Ising model on the breathing pyrochlore lattice, with J₁, J₂, J₄, W and h

The infinite breathing pyrochlore lattice has sites (0,0,0), (2,2,0), (2,0,2), (0,2,2), repeated with periods (5,5,0), (5,0,5) and (0,5,5), with metric R² = x² + y² + z². Each site has a spin σ = ±1, and H = Σ J σᵢσⱼ + Σ W σᵢσⱼσₖ − Σ h σᵢ, counting each pair once, with couplings labelled by symmetry class. W acts on every image of the equilateral triangle (0,0,0), (2,2,0), (2,0,2) (1 per site).

class | R² | example | pairs per site
1 | 8 | (0,0,0) to (2,2,0) | 3/2
2 | 18 | (−3,−3,0) to (0,0,0) | 3/2
4 | 50 | (0,0,0) to (−5,5,0) | 3

Bound the ground-state energy per site, E₀, for (J₁, J₂, J₄, W, h) = (−8, 1, 4, −3, 16), (3, 1, 1, 1, 4) and (8, −2, 3, −3, 17).

With spatial averages M = ⟨σ⟩, C = ⟨σᵢσⱼ⟩ and T = ⟨σᵢσⱼσₖ⟩, the energy per site is E = (3/2)J₁C₁ + (3/2)J₂C₂ + 3J₄C₄ + WT − hM. An inequality that holds in every state of a small cluster can be averaged over all the cluster's symmetry images. That makes it a linear constraint on these moments in any configuration, periodic or not. Below, a, b, c, … are the values on a cluster's sites, in order, and brackets give the classes of their pairs. Each step adds a constraint that the last optimum violates, and minimizes E again. The steps were picked from a wider search, with the final certificate known.

For (−8, 1, 4, −3, 16), E = −16M − 12C₁ + (3/2)C₂ + 12C₄ − 3T. Term by term, E ≥ −89/2 at the moments (M, C₁, C₂, C₄, T) = (1, 1, −1, −1, 1).
On the pair a (0,0,0), b (−5,5,0) [in class 4], L₁ = ⟨(1−a)(1−b)⟩ = 1 − 2M + C₄ ≥ 0. It was −2 at the last optimum; now linear programming gives E ≥ −57/2 at (0, 1, −1, −1, 1).
On the equilateral triangle a (0,0,0), b (−5,5,0), c (−5,0,5) [all pairs in class 4], ⟨(a+b+c)²⟩ = 3 + 6C₄ ≥ 1, as the sum is odd, so L₂ = 1 + 3C₄ ≥ 0. It was −2; now E ≥ −155/6 at (1/3, 1, −1, −1/3, 1).
On (−3,0,−3), (−3,−3,0), (0,0,0) [all pairs in class 2], (a+b+c)² ≥ 1 gives L₃ = 1 + 3C₂ ≥ 0. It was −2; now E ≥ −149/6 at (1/3, 1, −1/3, −1/3, 1).
On (0,0,0), (2,2,0), (2,0,2), add these lines, whose means follow the arrows:
  a + b + c → 3M
  −(ab + ac + bc) → −3C₁
  −3abc → −3T
Over 2³ states the least sum is −3, so L₄ = 1 + M − C₁ − T ≥ 0. It was −2/3; now E ≥ −137/6 at (1/3, 1, −1/3, −1/3, 1/3).
On the regular tetrahedron a (0,−3,−3), b (−3,0,−3), c (−3,−3,0), d (0,0,0) [all pairs in class 2], ⟨(a+b+c+d−1)²⟩ = 5 − 8M + 12C₂ ≥ 1, so L₅ = 1 − 2M + 3C₂ ≥ 0. It was −2/3; now E ≥ −45/2 at (1/3, 1, −1/9, −1/3, 1/3).
On a (−5,−3,2), b (−3,−3,0), c (0,0,0), d (0,2,2) [ab, cd in class 1; bc in 2; da in 4], one of a = b, b = c, c = d, d ≠ a must fail. Their failure rates obey 2(1 − C₁)/2 + (1 − C₂)/2 + (1 + C₄)/2 ≥ 1, or L₆ = 2 − 2C₁ − C₂ + C₄ ≥ 0. It was −2/9; now E ≥ −43/2 at (1/2, 1, 0, 0, 1/2).
The certificate is E + 43/2 = (15/2)L₁ + 3L₄ + 2L₅ + (9/2)L₆, in which no term is negative. From above, a search of periodic cells suggests σ = −1 only at (0,0,0), (2,2,0), (2,0,2), (0,2,2), with periods (10,0,0), (0,10,0), (0,0,10) (16-site cell). Per cell 0 of 24, 12 of 24 and 24 of 48 pairs are antiparallel, which matches the optimum, so E₀ = −43/2.
Relative to the ordering energy (a uniformly random configuration’s energy minus this one’s), 43/2, the gap went 107%, 33%, 20%, 16%, 6.2%, 4.7%, 0, and dropping one constraint reopens it to 42% (L₁), 7.8% (L₄), 6.2% (L₅) or 4.7% (L₆). For general couplings the multipliers are (3h − 3J₂ − 6J₄ − 3W)/4 on L₁, −W on L₄, (3J₂ + 6J₄ + W − h)/4 on L₅, (3J₂ + 18J₄ + 3W − 3h)/4 on L₆ and (3h − 3J₁ − 3J₂ − 18J₄ − W)/2 on (1 − C₁). Varying J₂ alone, the proof holds for −5/3 ≤ J₂ ≤ 1. Below −5/3 the structure is beaten by σ = +1 everywhere, with moments (1, 1, 1, 1, 1).

For (3, 1, 1, 1, 4), E = −4M + (9/2)C₁ + (3/2)C₂ + 3C₄ + T. With L₁ to L₆, E ≥ −8 at (1/3, −1, −1/9, −1/3, −1).
On (0,0,0), (2,2,0), (2,0,2) [all pairs in class 1], (a+b+c)² ≥ 1 gives L₇ = 1 + 3C₁ ≥ 0. It was −2; now E ≥ −5 at (1/3, −1/3, −1/9, −1/3, −1).
On the regular tetrahedron a (0,0,0), b (2,2,0), c (2,0,2), d (0,2,2) [all pairs in class 1], ⟨(a+b+c+d−1)²⟩ = 5 − 8M + 12C₁ ≥ 1, so L₈ = 1 − 2M + 3C₁ ≥ 0. It was −2/3; now E ≥ −4 at (1/3, −1/9, −1/9, −1/3, −1).
On the regular tetrahedron a (0,0,0), b (2,2,0), c (2,0,2), d (0,2,2), add:
  a + b + c + d → 4M
  2(ab + ac + ad + bc + bd + cd) → 12C₁
  3(abc + abd + acd + bcd) → 12T
Over 2⁴ states the least sum is −4, so L₉ = 1 + M + 3C₁ + 3T ≥ 0. It was −2; now E ≥ −10/3 at (1/3, −1/9, −1/9, −1/3, −1/3).
The certificate is E + 10/3 = (1/2)L₁ + (5/6)L₂ + (1/2)L₅ + (7/6)L₈ + (1/3)L₉. Take σ = −1 only at (−3,0,−3), (7,0,−3), (5,2,−3), (0,0,0), (−8,2,0), (12,2,0), (5,5,0), (−3,7,0), (0,−8,2), (0,2,2), (0,0,10), (2,0,12), with periods (5,5,10), (−5,10,5), (10,10,−10) (36-site cell). Per cell 30 of 54, 30 of 54 and 72 of 108 pairs are antiparallel, which matches the optimum, so E₀ = −10/3.
Relative to the ordering energy, 10/3, the gap went 140%, 50%, 20%, 0, and dropping one constraint reopens it to 20% (L₁), 50% (L₂), 10% (L₅), 23% (L₈) or 20% (L₉). The simpler choice of σ = −1 only at (2,0,−8), (0,2,−8), (0,−3,−3), (0,0,0), (2,2,0), (−8,0,2), (2,−3,5), (0,0,10), with periods (0,10,0), (10,5,5), (−5,5,10) (20-site cell) has moments (1/5, −1/5, −1/5, −1/3, −1/5), so the certificate's nonzero term is L₁ = 4/15, and it lies (1/2)·(4/15) = 2/15 above the lower bound.

For (8, −2, 3, −3, 17), E = −17M + 12C₁ − 3C₂ + 9C₄ − 3T. With L₁ to L₉, E ≥ −16 at (1/3, −1/9, 1, −1/3, 1).
On (0,0,0), (2,2,0), (2,0,2) [all pairs in class 1; abc in T], L₁₀ = ⟨(1−a)(1−b)(1−c)⟩ = 1 − 3M + 3C₁ − T ≥ 0. It was −4/3; now E ≥ −12 at (1/3, −1/9, 1, −1/3, −1/3).
On a (2,2,0), b (0,0,0), c (−3,0,−3), d (2,5,−3) [ab in 1; bc, da in 2; cd in 4], one of a = b, b = c, c ≠ d, d = a must fail. Their failure rates obey (1 − C₁)/2 + 2(1 − C₂)/2 + (1 + C₄)/2 ≥ 1, or L₁₁ = 2 − C₁ − 2C₂ + C₄ ≥ 0. It was −2/9; now E ≥ −35/3 at (1/3, −1/9, 8/9, −1/3, −1/3).
On a (−3,−3,0), b (0,0,0), c (−8,2,0), d (−5,−3,2), e (−8,0,2), f (0,2,2) [ad, bf, ce in 1; ab, de in 2; ae, af, bd, cd in a further class 3, with R² = 38; ac, df in 4; bc, be, cf, ef in a further class 6, with R² = 68], ⟨(2a−b+c+2d−e+f−1)²⟩ = 13 − 8M + 4C₁ − 8C₂ + 8C₄ ≥ 1, so L₁₂ = 3 − 2M + C₁ − 2C₂ + 2C₄ ≥ 0. It was −2/9; now E ≥ −34/3 at (1/3, −1/9, 7/9, −1/3, −1/3).
On a (−3,0,−3), b (−5,2,−3), c (−3,−3,0), d (0,0,0), e (−8,2,0), f (−5,5,0), g (−5,−3,2), k (−8,0,2), l (0,2,2), m (−3,5,2), o (−5,0,5), p (−3,2,5), add:
  −6(a + b + c + d + e + f + g + k + l + m + o + p) → −72M
  4(ab + cg + dl + ek + fm + op) → 24C₁
  −2(ac + ad + be + bf + cd + ef + gk + go + ko + lm + lp + mp) → −24C₂
  7(ak + am + bg + bl + ce + cp + df + do + ep + fo + gl + km) → 84C₄
Over 2¹² states the least sum is −60, so L₁₃ = 5 − 6M + 2C₁ − 2C₂ + 7C₄ ≥ 0. It was −10/9; now E ≥ −10 at (1/2, 0, 1, 0, −1/2).
The certificate is E + 10 = (1/28)L₉ + (87/28)L₁₀ + (9/7)L₁₃ + (3/7)(1 − C₂). Take σ = −1 only where y ≡ 0, 7 mod 10 (8-site cell). Per cell 8 of 12, 0 of 12 and 16 of 24 pairs are antiparallel, and the moments are (0, −1/3, 1, −1/3, 0), so E₀ = −10.
Relative to the ordering energy, 10, the gap went 60%, 20%, 17%, 13%, 0, and dropping one constraint reopens it to 45% (L₁₀) or 13% (L₁₃). Dropping just L₉ costs nothing. The simpler choice of σ = +1 everywhere has moments (1, 1, 1, 1, 1), so the certificate's nonzero terms are L₉ = 8 and L₁₃ = 6, and it lies (1/28)·8 + (9/7)·6 = 8 above the lower bound.

The searches whose results were kept took 0.9 s.